First hole band in a continuum model of WSe₂/WS₂ at 1°

Take a moiré period of 7.6 nm and a mass of 0.43 mₑ, rounded so that a wave p = (h, j), in reciprocal vectors 60° apart, costs 81|p|² = 81(h² + hj + j²) meV. Summing over g = (1, 0), (−1, 1), (0, −1), and with illustrative couplings, one valley's holes see −42 Σ cos(g·r + 55°). K is (1/3, 1/3). With bands E₁(k) ≤ E₂(k) ≤ …, bound the first one's width W and the gap Δ = min E₂ − max E₁.

Bounds not marked as approximate are rounded outwards (lower ones down, upper ones up), scaled squared distances up and margins down. Percentages and bounds on W and Δ come from the printed numbers.

The potential is at least −72.3, so H ≥ 81|p|² − 72.3. Using that on the waves beyond a cutoff, in the Schur complement, gives a lower matrix to set against Ritz's. At Γ and ±K, combine each wave with its turns by 120°, which takes (1, 0) to (−1, 1), and by 240°, weighted by 1, ωᵐ and ω²ᵐ, with ω = exp(2πi/3). H conserves this rotation index m, and the waves with |p|² ≤ 1/3 give these small matrices:

k | m | diagonal entry | lowest level ≤ | with more waves
Γ | 0 | 0 | 0 | [−20.1, −20.0]
Γ | 1 | – | – | [56.1, 56.2]
Γ | 2 | – | – | [56.1, 56.2]
K | 0 | 27 − 42 cos 55° ≈ 2.91 | 3.0 | [−6.2, −6.1]
K | 1 | 27 − 42 cos 175° ≈ 68.84 | 68.9 | [40.7, 40.8]
K | 2 | 27 − 42 cos 295° ≈ 9.25 | 9.3 | [2.6, 2.7]

Time reversal gives −K the levels of K, with m = 1 and 2 exchanged. In the whole zone |k| ≤ 1/√3, and one lower matrix serves for all levels below 40 if the omitted waves lie higher:

waves | omitted waves at least | upper − lower for E₁ and E₂ at the corners
13 | 81(√4 − 1/√3)² − 72.3 ≈ 92 | up to about 8.6
19 | 81(√7 − 1/√3)² − 72.3 ≈ 274 | up to about 0.14
37 | 81(√12 − 1/√3)² − 72.3 ≈ 603 | up to about 0.00045

The symmetry k → −k, the rotations and a mirror with complex conjugation leave 1/12 of the zone, a triangle with corners Γ = (0, 0), M = (1/2, 0) and K = (1/3, 1/3). Cut it into cells, and let μ ≤ E₁ be the lower matrix's least eigenvalue. For any point c, μ − 81|k − c|² is concave in k, so its least value at the corners bounds the whole cell. With rounded entries, four triangles give E₁ ≥ −20.3:

corners | μ there | c | 81 × squared distance to c | least difference
Γ, (1/4, 0), (1/12, 1/12) | −20.1, −16.3, −18.8 | (0.03, 0) | 0.1, 4.0, 1.2 | −20.3
(1/12, 1/12), (1/4, 0), (1/6, 1/6) | −18.8, −16.3, −15.0 | (1/12, 1/12) | 0, 1.7, 1.7 | −18.8
(1/6, 1/6), M, K | −15.0, −9.4, −6.2 | (0.2, 0.15) | 0.1, 5.5, 6.2 | −15.1
(1/4, 0), M, (1/6, 1/6) | −16.3, −9.4, −15.0 | (0.24, 0.02) | 0.1, 5.1, 1.4 | −16.4

From above, freeze each cell's lowest state at its centre. Its energy is convex in k, so the corners prove E₁ ≤ −3.2:

corners | frozen state's energy there
Γ, M, (1/6, 1/6) | −18.3, −3.8, −14.7
(1/6, 1/6), (1/3, 1/12), (1/4, 1/4) | −14.6, −11.5, −9.2
(1/4, 1/4), (1/3, 1/12), K | −9.3, −10.8, −3.2
(1/3, 1/12), M, K | −10.3, −8.5, −3.4

E₂ is bounded from below like E₁, after adding to the lower matrix a large multiple of the projector on the centre's lowest state, which has rank one. Conversely, E₁ ≤ −20.02140 at Γ, E₁ ≥ −6.15471 at K and E₂ ≤ 2.62490 at K, so Δ ≤ 8.77961 and W ≥ 13.86669. The slack is the distance to that, as a share of it. Now bisect the worst cell repeatedly, each half keeping its parent's bound if that is better. Here the corner values and distances aren't rounded.

triangles, at most | min E₁ ≥ | max E₁ ≤ | min E₂ ≥ | W ≤ | slack | time
4 | −20.1 | −3.2 | 0.6 | 16.9 | 22% | 0.1 s
16 | −20.03 | −5.90 | 2.52 | 14.13 | 1.9% | 0.4 s
64 | −20.02144 | −6.15435 | 2.62481 | 13.86709 | 0.0029% | 1.3 s

So 13.86669 ≤ W ≤ 13.86709 and 8.77916 ≤ Δ ≤ 8.77961 meV. The band is isolated, with Δ/W ≥ 0.63, and has m = 0, 0 and 0 at Γ, K and −K.

As the amplitude varies from its 42 meV, these are the lowest state's m and the least margin by which it lies below the next:

amplitude | Γ | K | −K
2 | 0, by 79 | 0, by 0.30 | 0, by 0.30
6 | 0, by 75 | 0, by 0.96 | 0, by 0.96
20 | 0, by 66 | 0, by 3.6 | 0, by 3.6
60 | 0, by 54 | 0, by 13 | 0, by 13